Second-order bounds on the electric field gradient at O10 in psoralen

Psoralen, C₁₁H₆O₃, has the SMILES O=c1ccc2cc3ccoc3cc2o1, whose order numbers its heavy atoms. It is held planar, with these (y, z) in Å: O1 (1.30, 4.32), C2 (0.67, 3.29), C3 (−0.79, 3.17), C4 (−1.40, 1.96), C5 (−0.63, 0.74), C6 (−1.22, −0.54), C7 (−0.40, −1.66), C8 (−0.60, −3.10), C9 (0.64, −3.65), O10 (1.63, −2.69), C11 (1.00, −1.48), C12 (1.63, −0.25), C13 (0.78, 0.86), O14 (1.38, 2.09). Hydrogens lie on the outer bisectors, with C–H = 1.09 Å. Ĥ is the Coulomb Hamiltonian of 8 of its 16 valence π electrons (88 electrons in all are frozen) in 8 orbitals: π₅² π₆² π₇² π₈² of Hartree–Fock (RHF) in 6-31G, and the lowest 4 of the 6 virtual π combinations closest to the STO-3G space. Its rounded integrals define a finite-basis problem, not the continuum one. Energies are in Eh, with totals counted from E(RHF) = −644.341 Eh. The Fock levels are π₅ −0.439 (20% each on C4 and C7), π₆ −0.418 (22% on C12), π₇ −0.333 (21% on C6), π₈ −0.314, π₉ 0.118 (23% on C4), π₁₀ 0.168 (26% on C13), π₁₁ 0.223 (24% on C2) and π₁₂ 0.281 (28% on C8). Percentages are uncertified weights of orbitals on atoms and, below, of vectors in excitations i → a of the RHF determinant (only the largest are listed).

ψ is the lowest of 1764 ¹A′ states (in Cs), and A is the electric field gradient at O10, Σq(3x² − r²)/r⁵ over all other charges q, about that nucleus (in a.u.). Operators are projected on these states. Enclose ⟨A⟩ in ψ with a width quadratic in the error of the trial states φ: Ritz vectors in the Hartree–Fock determinant's Krylov spaces. A sharp floor under the second level may be used. Bounds are rounded outwards. Widths are taken from the printed bounds; other table entries, intermediate steps and diagnostics use unrounded values.

As exceptions, shares of the width and ratios quoted in the text come from the printed numbers. The bound s on the sine of φ's angle to ψ is rounded up.

The one-electron matrix of A has the rounded eigenvalues −1.515, 0.001 (×2), 0.002, 0.004, 0.008, 0.009, 0.017, and the nuclei and frozen electrons add 0.288. Filling the unrounded ones from either end with 4 pairs gives A₋ = −2.74 ≤ A ≤ A₊ = 0.37. The second ¹A′ level (64% π₈ → π₉), rounded down, is β = 0.204. A verified Cholesky factorization of Ĥ − β plus a rank-one term proves that only ψ lies below it (this step needs the whole matrix, and is not timed below). Let E and a be the means in φ, r = (Ĥ − E)φ, σ = ‖r‖ and f = (A − a)φ. By Temple and Eckart, the sine of φ's angle to ψ is at most s = σ/√(σ² + (β − E)²).

For x ⊥ φ, subtracting [Ĥ, |x⟩⟨φ| − |φ⟩⟨x|] from A leaves ⟨A⟩ unchanged since ψ is an eigenstate (the hypervirial theorem). In φ, the mean becomes a′ = a − 2⟨r, x⟩ and the spread ρ = ‖f − Kx‖, where K is Ĥ − E projected off φ. Splitting ψ along and across φ then puts ⟨A⟩ between a′ ∓ 2sρ + s²(A∓ − a′ ∓ 2σ‖x‖), and solving Kx ≈ f removes the term linear in s.

Krylov 6 has E = −0.0558 and σ = 0.005374, so s = 0.005374/√(0.005374² + 0.2598²) ≈ 0.0207. It has a = −1.33002, ‖f‖ = 1.005 and ⟨r, f⟩ = 0.000333. On f, K has mean 0.47755 and root mean square 0.49825, so the best multiple is x = (0.47755/0.49825²) f = 1.92 f, with ρ = 1.005×√(1 − (0.47755/0.49825)²) ≈ 0.287. With x minimizing ρ among m vectors f, Kf, …:
m | ms | ρ | ‖x‖ | a′ | 2sρ | lower | upper
0 | – | 1.01 | 0 | −1.33002 | 0.0416 | −1.373 | −1.287
1 | 10 | 0.287 | 1.93 | −1.33130 | 0.0119 | −1.344 | −1.318
2 | 23 | 0.121 | 2.22 | −1.33175 | 0.00501 | −1.338 | −1.326
4 | 40 | 0.0458 | 2.31 | −1.33201 | 0.00189 | −1.3346 | −1.3293
8 | 59 | 0.00508 | 2.35 | −1.33208 | 0.000210 | −1.3330 | −1.3311
16 | 90 | 4.56×10⁻⁵ | 2.35 | −1.33207 | 1.89×10⁻⁶ | −1.3327 | −1.3313

At m = 16 the bounds are −1.33207 − 1.89×10⁻⁶ − 0.000428×(1.408 + 0.025) and −1.33207 + 1.89×10⁻⁶ + 0.000428×(1.702 + 0.025). The two terms in ρ are then 0.27% of the width, against 97% at m = 0. The last x is 24% π₇ → π₁₀, 23% π₅ → π₁₀ and 15% π₅ → π₁₂, and its largest contributions to a′ − a are −0.0018 (π₇ → π₁₀), −0.00083 (π₇ → π₉) and −0.00064 (π₇ → π₁₂).

Diagonalization gives −1.33207, from which these errors are counted. Each row uses the first m within 15% of its best width (before clipping to A's range), and the last column divides its width by 0.0345, the distance from RHF's −1.2976 to the uncertified true −1.3321 (A₋ or A₊ marks a bound no better than that):
φ | dimension | σ | s | error of a | of the last a′ | width at m = 0 | m used | lower | upper | relative width
RHF | 1 | 0.201 | 0.702 | 0.034 | −0.0062 | 3.1 | 4 | −2.7 | 0.2 | 84
Krylov 2 | 2 | 0.0759 | 0.287 | 0.033 | −0.00061 | 1.5 | 8 | −1.49 | −1.15 | 9.9
Krylov 4 | 4 | 0.0179 | 0.0689 | 0.012 | 1.1×10⁻⁵ | 0.30 | 8 | −1.341 | −1.322 | 0.55
Krylov 6 | 6 | 0.00537 | 0.0207 | 0.0021 | 8.0×10⁻⁶ | 0.086 | 16 | −1.3327 | −1.3313 | 0.041
Krylov 8 | 8 | 0.00195 | 0.00751 | 6.5×10⁻⁵ | 6.0×10⁻⁷ | 0.032 | 16 | −1.33216 | −1.33197 | 0.0055

From Krylov 2 to Krylov 8, s falls 38-fold, the plain width 47-fold and the corrected one 1800-fold. The RHF value, −1.297639, is first excluded by Krylov 4, and Krylov 8 proves that correlation in this space lowers ⟨A⟩ by 0.03433 to 0.03453 a.u. ⟨A⟩ is negative, as Krylov 2 is the first to prove. Of the uncertified shift, −0.0345, changes of occupation (chiefly π₇ −0.050, π₈ −0.053, π₉ +0.046, π₁₀ +0.054 and π₁₂ +0.038) supply −0.0032. The other −0.0313 is off-diagonal, A_pq times the density matrix, with its largest terms from π₇–π₁₀ (2×0.311×(−0.0111) ≈ −0.0069), π₅–π₁₂ (2×0.386×(−0.00869) ≈ −0.0067) and π₁₀–π₁₂ (2×0.307×(−0.0108) ≈ −0.0066).